A sum of squares for three coupled anharmonic coordinates

(a) A particle in three dimensions has H = −∇² + V with V = 2x⁴ + 4x²y² + 2x²z² + y⁴/4 + 2y²z² + z⁴ (ħ²/2m = 1). E₀ is its lowest energy. Enclose E₀ between a sum of squares and a Gaussian.
(b) As in (a), with V = 2x⁴ + 4x²y² + 2x²z² + y⁴/4 + 2y²z² + 2z⁴.

Bounds are rounded outwards (lower ones down, upper ones up). Gaps and percentages come from the rounded numbers as printed.

(a) For any real vector field W, H = ΣAᵢ†Aᵢ + U with Aᵢ = ∂ᵢ + Wᵢ and U = V + div W − |W|². So E₀ ≥ min U.

W = (x, y, z) has div W = 3 and |W|² = x² + y² + z², so
  U = 2x⁴ + 4x²y² + 2x²z² + y⁴/4 + 2y²z² + z⁴ − x² − y² − z² + 3
    = 2(x² − 1/4)² + (1/4)(y² + 2z² − 2)² + 4x²y² + 2x²z² + y²z² + z² + 15/8
and E₀ ≥ 15/8 > 1.87.

W = (5x/3, y, 4z/3) has div W = 4 and |W|² = 25x²/9 + y² + 16z²/9, so
  U = 2x⁴ + 4x²y² + 2x²z² + y⁴/4 + 2y²z² + z⁴ − 25x²/9 − y² − 16z²/9 + 4
    = 2(x² + y²/3 + z²/2 − 25/36)² + (1/36)(y² − 4/3)² + (1/2)(z² − 7/18)² + 8x²y²/3 + 4y²z²/3 + 943/324
and E₀ ≥ 943/324 > 2.91.

Upper bound. Let ψ² be Gaussian with variances (α, β, δ) and mean 0, so that its kinetic energy is 1/(4α) + 1/(4β) + 1/(4δ). Here ⟨V⟩ = 6α² + 4αβ + 2αδ + 3β²/4 + 2βδ + 3δ². With α = 1/5, β = 2/5 and δ = 3/10, E₀ ≤ (5/4 + 5/8 + 5/6) + (6/25 + 8/25 + 3/25 + 3/25 + 6/25 + 27/100) = 2411/600 < 4.02.

So 2.91 ≤ E₀ ≤ 4.02, a gap of 28% of the zero-point energy. Numerically (uncertified) E₀ ≈ 3.926. On the same scale the lower bounds 1.87 and 2.91 miss it by 52% and 26%, and the upper by 2.4%.

(b) W = (x, y, z) has div W = 3 and |W|² = x² + y² + z², so
  U = 2x⁴ + 4x²y² + 2x²z² + y⁴/4 + 2y²z² + 2z⁴ − x² − y² − z² + 3
    = 2(x² + y²/4 − 1/2)² + (1/8)(y² + 4z² − 2)² + 3x²y² + 2x²z² + y²z² + x² + z² + 2
and E₀ ≥ 2.

W = (5x/3, y, 5z/3) has div W = 13/3 and |W|² = 25x²/9 + y² + 25z²/9, so
  U = 2x⁴ + 4x²y² + 2x²z² + y⁴/4 + 2y²z² + 2z⁴ − 25x²/9 − y² − 25z²/9 + 13/3
    = 2(x² + y²/4 + z²/2 − 25/36)² + (1/8)(y² + 2z² − 11/9)² + (z² − 7/18)² + 3x²y² + y²z² + 491/162
and E₀ ≥ 491/162 > 3.03.

Upper bound. Here ⟨V⟩ = 6α² + 4αβ + 2αδ + 3β²/4 + 2βδ + 6δ². With α = 1/4, β = 1/3 and δ = 1/4, E₀ ≤ (1 + 3/4 + 1) + (3/8 + 1/3 + 1/8 + 1/12 + 1/6 + 3/8) = 101/24 < 4.21.

So 3.03 ≤ E₀ ≤ 4.21, a gap of 29% of the zero-point energy. Numerically (uncertified) E₀ ≈ 4.136. On the same scale the lower bounds 2.00 and 3.03 miss it by 52% and 27%, and the upper by 1.8%.